A strict-correlation bound on the ground state of four electrons hopping on 9 sites of a square lattice

A finite lattice model has four spin-polarized electrons, at most one per site. The sites are A (0,0), B (1,0), C (0,1), D (1,1), E (2,1), F (0,2), G (1,2), H (2,2), J (1,3):

  A B
  C D E
  F G H
    J

The Coulomb pair energy 100/r is rounded to w = 100, 71, 50, 45, 35, 33, 32 at squared distances r² = 1, 2, 4, 5, 8, 9, 10. With n_i counting the particles on site i, the Hamiltonian is Ĥ = T + W, where W is the total repulsion and T hops with amplitude −t = −50 along the bonds AB, AC, BD, CD, CF, DE, DG, EH, FG, GH, GJ. E₀ is its lowest eigenvalue.

Bounds are rounded outwards (lower ones down, upper ones up). Gaps come from the printed numbers.

The pair energies are
    B   C   D   E   F   G   H   J
A 100 100  71  45  50  45  35  32
B      71 100  71  45  50  45  33
C         100  50 100  71  45  45
D             100  71 100  71  50
E                  45  71 100  45
F                     100  50  71
G                         100 100
H                              71

Upper bounds. Without hopping, the best configuration (list of occupied sites) is AEFJ, with repulsion 45 + 50 + 32 + 45 + 45 + 71 = 288, so E₀ ≤ 288. A trial vector from diagonalizing 126 states gives E₀ ≤ 77.20, with ⟨n⟩ = A 0.45, B 0.49, C 0.40, D 0.16, E 0.52, F 0.54, G 0.28, H 0.36, J 0.80. Gaps are relative to the 210.80 that hopping gains.

Lower bounds. For any potential u, Ĥ = (T + Σ u_i n_i) + (W − Σ u_i n_i). The first part describes free fermions, and is at least the sum of its lowest filled levels, which are rounded down here. The second is classical, and is at least its minimum over the 126 configurations.
1. Take u = 0. The filled levels sum to −137.20 − 75.78 − 50.00 − 20.83 = −283.81. The classical minimum is 288, at AEFJ. So E₀ ≥ 4.19 (gap 35%).
2. Take the mean field of the trial occupations, Σ_{j≠i} w_ij ⟨n_j⟩, rounded and shifted: u = (30, 35, 76, 133, 35, 50, 124, 59, 0). The filled levels sum to −63.45 − 28.67 − 8.03 + 13.48 = −86.67. The classical minimum is 348 − 272 = 76, at ADFH (tied with ADGH). So E₀ ≥ −10.67 (gap 42%).
3. Maximize over u, which is Kohn–Sham theory with the strictly correlated functional, and round: u = (0, 22, 44, 86, 34, 39, 89, 29, 21). The filled levels sum to −88.40 − 45.78 − 11.06 + 9.27 = −135.97. The classical minimum is 348 − 154 = 194, at ADFH (tied with 9 others). So E₀ ≥ 58.03 (gap 9.1%).

Before u is rounded, mixtures of the free ground states and of the classical minima share one density, A 0.50, B 0.47, C 0.44, D 0.18, E 0.47, F 0.50, G 0.30, H 0.39, J 0.75 (uncertified). The determinant of the filled levels is itself a trial state, with energy at most 80.9. The gap of 19.17 has two sources: the trial vector lies 2.91 above step 3's sum of levels and 16.26 above its classical minimum. Eight of the vector's likeliest configurations are
configuration | repulsion W | Σu | W − Σu above its minimum | probability
AEFJ | 45 + 50 + 32 + 45 + 45 + 71 = 288 | 94 | 0 | 0.103
BEFJ | 71 + 45 + 33 + 45 + 45 + 71 = 310 | 116 | 0 | 0.081
BCEJ | 71 + 71 + 33 + 50 + 45 + 45 = 315 | 121 | 0 | 0.069
BCHJ | 71 + 45 + 33 + 45 + 45 + 71 = 310 | 116 | 0 | 0.065
BFHJ | 45 + 45 + 33 + 50 + 71 + 71 = 315 | 111 | 10 | 0.062
AFHJ | 50 + 35 + 32 + 50 + 71 + 71 = 309 | 89 | 26 | 0.061
ACEJ | 100 + 45 + 32 + 50 + 45 + 45 = 317 | 99 | 24 | 0.050
ACHJ | 100 + 35 + 32 + 45 + 45 + 71 = 328 | 94 | 40 | 0.034

Changing the hopping, with u optimized anew and each gap relative to that hopping's gain:
t | E₀ ≥, with u = 0 | E₀ ≥, best u | E₀ ≤ | gap
2 | 276.6 | 285.99 | 287.23 | 161%
5 | 259.6 | 277.85 | 283.18 | 111%
20 | 174.4 | 213.68 | 228.59 | 25%
50 | 4.1 | 58.03 | 77.20 | 9.1%
200 | −847.3 | −782.42 | −757.98 | 2.3%